Zero-energy scattering off a soft barrier

(a) In three dimensions H = −∇² + V (ħ²/2m = 1), with V = 12/r + 24 for r < 1 and V = 0 beyond. The regular zero-energy solution with ℓ = 1 has the radial part r(1 − a/r³) outside. Enclose a.
(b) The regular zero-energy solution with ℓ = 2 has the radial part r²(1 − a/r⁵) outside. The rest is as in (a).

Bounds are rounded outwards (lower ones down, upper ones up). Gaps and percentages come from the rounded numbers as printed.

(a) Write that part as rf. Then f + Kf = 1, where K takes each rⁿ in Vf to ((n + 5)/3 − rⁿ⁺²)/((n + 2)(n + 5)). K is positive for the product (f, g) = (1/3)∫Vfg r⁴dr, and a = (1, (1 + K)⁻¹1). The Born terms are mₖ = (1, Kᵏ1).

m₀ = (1, 1) = 1 + 8/5 = 13/5. As K ≥ 0, a ≤ 13/5 = 2.6.

K1 = 8 − 3r − 12r²/5, so m₁ = (1, K1) = 8 + 52/5 − 28/5 − 96/35 = 352/35. Schwinger's a ≥ 2(1, g) − (g, (1 + K)g) with constant g gives a ≥ m₀²/(m₀ + m₁) = (13/5)²/(443/35) = 1183/2215 > 0.534.

m₂ = (K1, K1) = 64 + 64 − 418/5 − 888/35 + 432/25 + 128/25 = 290/7. The same step on m₀ − a = (1, K(1 + K)⁻¹1) gives a ≤ m₀ − m₁²/(m₁ + m₂) = 13/5 − (352/35)²/(1802/35) = 20039/31535 < 0.636.

K²1 = 42 − 24r − 78r²/5 + 28r³/5 + 72r⁴/35, so m₃ = (K1, K²1) = 336 + 1416/5 − 2632/5 − 632/7 + 29356/175 + 12736/525 − 2208/125 − 6912/1925 = 5003092/28875. With g spanned by 1 and K1, the matrix of 1 + K is M = [[443/35, 1802/35], [1802/35, 6199342/28875]], and b = (m₀, m₁) gives a ≥ b·M⁻¹b = 1183/2215 + (−8046/15505)²/(67365206/12791625) > 0.585.

So 0.585 ≤ a ≤ 0.636, a gap of 8.7% of a itself. Numerically (uncertified) a ≈ 0.5884. On the same scale the lower bounds 0.534 and 0.585 miss it by 9.2% and 0.58%, and the upper bounds 2.600 and 0.636 by 342% and 8.1%. The partial sums of the Born series Σ(−1)ᵏmₖ are 2.60, −7.46, 34.0 and −139, and it diverges, since its terms have begun to grow.

(b) Write that part as r²f. Then f + Kf = 1, where K takes each rⁿ in Vf to ((n + 7)/5 − rⁿ⁺²)/((n + 2)(n + 7)). K is positive for the product (f, g) = (1/5)∫Vfg r⁶dr, and a = (1, (1 + K)⁻¹1).

m₀ = (1, 1) = 2/5 + 24/35 = 38/35. As K ≥ 0, a ≤ 38/35 < 1.086.

K1 = 24/5 − 2r − 12r²/7, so m₁ = (1, K1) = 48/25 + 456/175 − 12/7 − 32/35 = 332/175. Schwinger's a ≥ 2(1, g) − (g, (1 + K)g) with constant g gives a ≥ m₀²/(m₀ + m₁) = (38/35)²/(522/175) = 722/1827 > 0.395.

m₂ = (K1, K1) = 1152/125 + 1152/125 − 534/35 − 2528/525 + 4896/1225 + 3456/2695 = 735478/202125. The same step on m₀ − a = (1, K(1 + K)⁻¹1) gives a ≤ m₀ − m₁²/(m₁ + m₂) = 38/35 − (332/175)²/(1118938/202125) < 0.436.

So 0.395 ≤ a ≤ 0.436, a gap of 9.7% of a itself. Numerically (uncertified) a ≈ 0.4218. On the same scale the lower bound misses it by 6.4%, and the upper bounds 1.086 and 0.436 by 157% and 3.4%. The partial sums of the Born series Σ(−1)ᵏmₖ are 1.09, −0.811 and 2.83, and it diverges, since its terms have begun to grow.